An angle-dependent inverse-square term in two dimensions

(a) In polar coordinates in two dimensions, let K = −∇² − 1/r + V(θ)/r² with V = 2 + cos 2θ + (1/4) cos 4θ (ħ²/2m = 1). Decide whether K is bounded below, and if so enclose its lowest energy E₀.
(b) As in (a), with V = 2 + cos 2θ + (1/2) cos 4θ.
(c) As in (a), with V = 2 + cos 2θ + 2 cos 4θ.

Bounds are rounded outwards (lower ones down, upper ones up). Gaps and percentages come from the rounded numbers as printed.

(a) Let Λ be the lowest level of the angular operator H = −d²/dθ² + V. The radial problem has Λ/r², so by Hardy's inequality K is bounded below if Λ > 0, and not if Λ < 0. The ground state of H has no node, so work among states even in θ. With c = cos θ ∈ [−1, 1], V = 2c⁴ + 5/4.

For real W(θ), integrating ‖ψ′ + Wψ‖² by parts gives H = A†A + U, with A = d/dθ + W and U = V + W′ − W². As A†A ≥ 0, Λ ≥ inf U, and a number lies under U if the difference can be written with no negative term. With W = (bc³ + ac) sin θ, U = b²c⁸ + (2ab − b²)c⁶ + (a² − 2ab + 4b + 2)c⁴ + (−a² + 2a − 3b)c² + 5/4 − a, and inf U is largest near a = −0.598 and b = −0.634. For W = (−3c³/5 − 3c/5) sin θ,
  W′ = −12c⁴/5 + 3c²/5 + 3/5 and W² = −9c⁸/25 − 9c⁶/25 + 9c⁴/25 + 9c²/25
  U = 9c⁸/25 + 9c⁶/25 − 19c⁴/25 + 6c²/25 + 37/20
  U − 46/25 = (c² − 7/12)²(9c⁴/25 + 39c²/50 + 11/400) + c²/150 + 37/57600 ≥ 0
so Λ ≥ 46/25 = 1.84.

Take ψ = 1 − 2c²/5, so that ψ′ = (4c/5) sin θ. Averaging over the normalized measure, ⟨cⁿ⁺²⟩/⟨cⁿ⟩ = (n + 1)/(n + 2) and odd moments vanish, so ⟨c²⟩ = 1/2, ⟨c⁴⟩ = 3/8, ⟨c⁶⟩ = 5/16 and ⟨c⁸⟩ = 35/128. Then
  norm = ⟨4c⁴/25 − 4c²/5 + 1⟩ = 3/50 − 2/5 + 1 = 33/50
  kinetic = ⟨−16c⁴/25 + 16c²/25⟩ = −6/25 + 8/25 = 2/25
  potential = ⟨8c⁸/25 − 8c⁶/5 + 11c⁴/5 − c² + 5/4⟩ = 7/80 − 1/2 + 33/40 − 1/2 + 5/4 = 93/80
and Λ ≤ (2/25 + 93/80)/(33/50) = 497/264 < 1.882576.

So K is bounded below. Its Friedrichs extension has E₀ = −1/(1 + 2√Λ)², which increases with Λ: E₀ ≥ −1/(1 + 2√(46/25))² = −1/(1 + 2√46/5)² > −0.072539 and E₀ ≤ −1/(1 + 2√(497/264))² < −0.071333.

So −0.072539 ≤ E₀ ≤ −0.071333, a gap of 1.7% of the binding energy. Numerically (uncertified) E₀ ≈ −0.0713607. On the same scale the lower bound misses it by 1.7%, and the upper by 0.039%.

(b) With c = cos θ ∈ [−1, 1], V = 4c⁴ − 2c² + 3/2.

With W = (bc³ + ac) sin θ, U = b²c⁸ + (2ab − b²)c⁶ + (a² − 2ab + 4b + 4)c⁴ + (−a² + 2a − 3b − 2)c² + 3/2 − a, and inf U is largest near a = −0.330 and b = −1.06. For W = (−c³ − c/3) sin θ,
  W′ = −4c⁴ + 7c²/3 + 1/3 and W² = −c⁸ + c⁶/3 + 5c⁴/9 + c²/9
  U = c⁸ − c⁶/3 − 5c⁴/9 + 2c²/9 + 11/6
  U − 4189/2304 = c⁸ − c⁶/3 − 5c⁴/9 + 2c²/9 + 35/2304 = (c² − 7/12)²(c⁴ + 5c²/6 + 41/1008) + (1/28)(c² − 7/36)² ≥ 0
so Λ ≥ 4189/2304 > 1.81814.

Take ψ = 1 − c²/3, so that ψ′ = (2c/3) sin θ. Averaging over the normalized measure, ⟨cⁿ⁺²⟩/⟨cⁿ⟩ = (n + 1)/(n + 2) and odd moments vanish, so ⟨c²⟩ = 1/2, ⟨c⁴⟩ = 3/8, ⟨c⁶⟩ = 5/16 and ⟨c⁸⟩ = 35/128. Then
  norm = ⟨c⁴/9 − 2c²/3 + 1⟩ = 1/24 − 1/3 + 1 = 17/24
  kinetic = ⟨−4c⁴/9 + 4c²/9⟩ = −1/6 + 2/9 = 1/18
  potential = ⟨4c⁸/9 − 26c⁶/9 + 11c⁴/2 − 3c² + 3/2⟩ = 35/288 − 65/72 + 33/16 − 3/2 + 3/2 = 41/32
and Λ ≤ (1/18 + 41/32)/(17/24) = 385/204 < 1.88726.

So K is bounded below. Its Friedrichs extension has E₀ = −1/(1 + 2√Λ)², which increases with Λ: E₀ ≥ −1/(1 + 2√(4189/2304))² > −0.07318 and E₀ ≤ −1/(1 + 2√(385/204))² < −0.07120.

So −0.07318 ≤ E₀ ≤ −0.07120, a gap of 2.8% of the binding energy. Numerically (uncertified) E₀ ≈ −0.071381. On the same scale the lower bound misses it by 2.5%, and the upper by 0.25%.

(c) With c = cos θ ∈ [−1, 1], V = 16c⁴ − 14c² + 3.

With W = (bc³ + ac) sin θ, U = b²c⁸ + (2ab − b²)c⁶ + (a² − 2ab + 4b + 16)c⁴ + (−a² + 2a − 3b − 14)c² + 3 − a, and inf U is largest near a = 1.24 and b = −3.73. For W = (5c/4 − 15c³/4) sin θ,
  W′ = −15c⁴ + 55c²/4 − 5/4 and W² = −225c⁸/16 + 375c⁶/16 − 175c⁴/16 + 25c²/16
  U = 225c⁸/16 − 375c⁶/16 + 191c⁴/16 − 29c²/16 + 7/4
  U − 33/20 = (225/16)(c⁴ − 5c²/6 + 3/40)² + (1/16)(c² − 7/16)² + 183/20480 ≥ 0
so Λ ≥ 33/20 = 1.65.

Take ψ = 1 + 2c²/3 − c⁴, so that ψ′ = (4c³ − 4c/3) sin θ. Averaging over the normalized measure, ⟨cⁿ⁺²⟩/⟨cⁿ⟩ = (n + 1)/(n + 2) and odd moments vanish, so ⟨c²⟩ = 1/2, ⟨c⁴⟩ = 3/8, ⟨c⁶⟩ = 5/16, ⟨c⁸⟩ = 35/128, ⟨c¹⁰⟩ = 63/256 and ⟨c¹²⟩ = 231/1024. Then
  norm = ⟨c⁸ − 4c⁶/3 − 14c⁴/9 + 4c²/3 + 1⟩ = 35/128 − 5/12 − 7/12 + 2/3 + 1 = 361/384
  kinetic = ⟨−16c⁸ + 80c⁶/3 − 112c⁴/9 + 16c²/9⟩ = −35/8 + 25/3 − 14/3 + 8/9 = 13/72
  potential = ⟨16c¹² − 106c¹⁰/3 − 29c⁸/9 + 352c⁶/9 − 22c⁴/3 − 10c² + 3⟩ = 231/64 − 1113/128 − 1015/1152 + 110/9 − 11/4 − 5 + 3 = 289/192
and Λ ≤ (13/72 + 289/192)/(361/384) = 1942/1083 < 1.79317.

So K is bounded below. Its Friedrichs extension has E₀ = −1/(1 + 2√Λ)², which increases with Λ: E₀ ≥ −1/(1 + 2√(33/20))² = −1/(1 + √165/5)² > −0.07851 and E₀ ≤ −1/(1 + 2√(1942/1083))² < −0.07391.

So −0.07851 ≤ E₀ ≤ −0.07391, a gap of 6.2% of the binding energy. Numerically (uncertified) E₀ ≈ −0.073982. On the same scale the lower bound misses it by 6.1%, and the upper by 0.097%.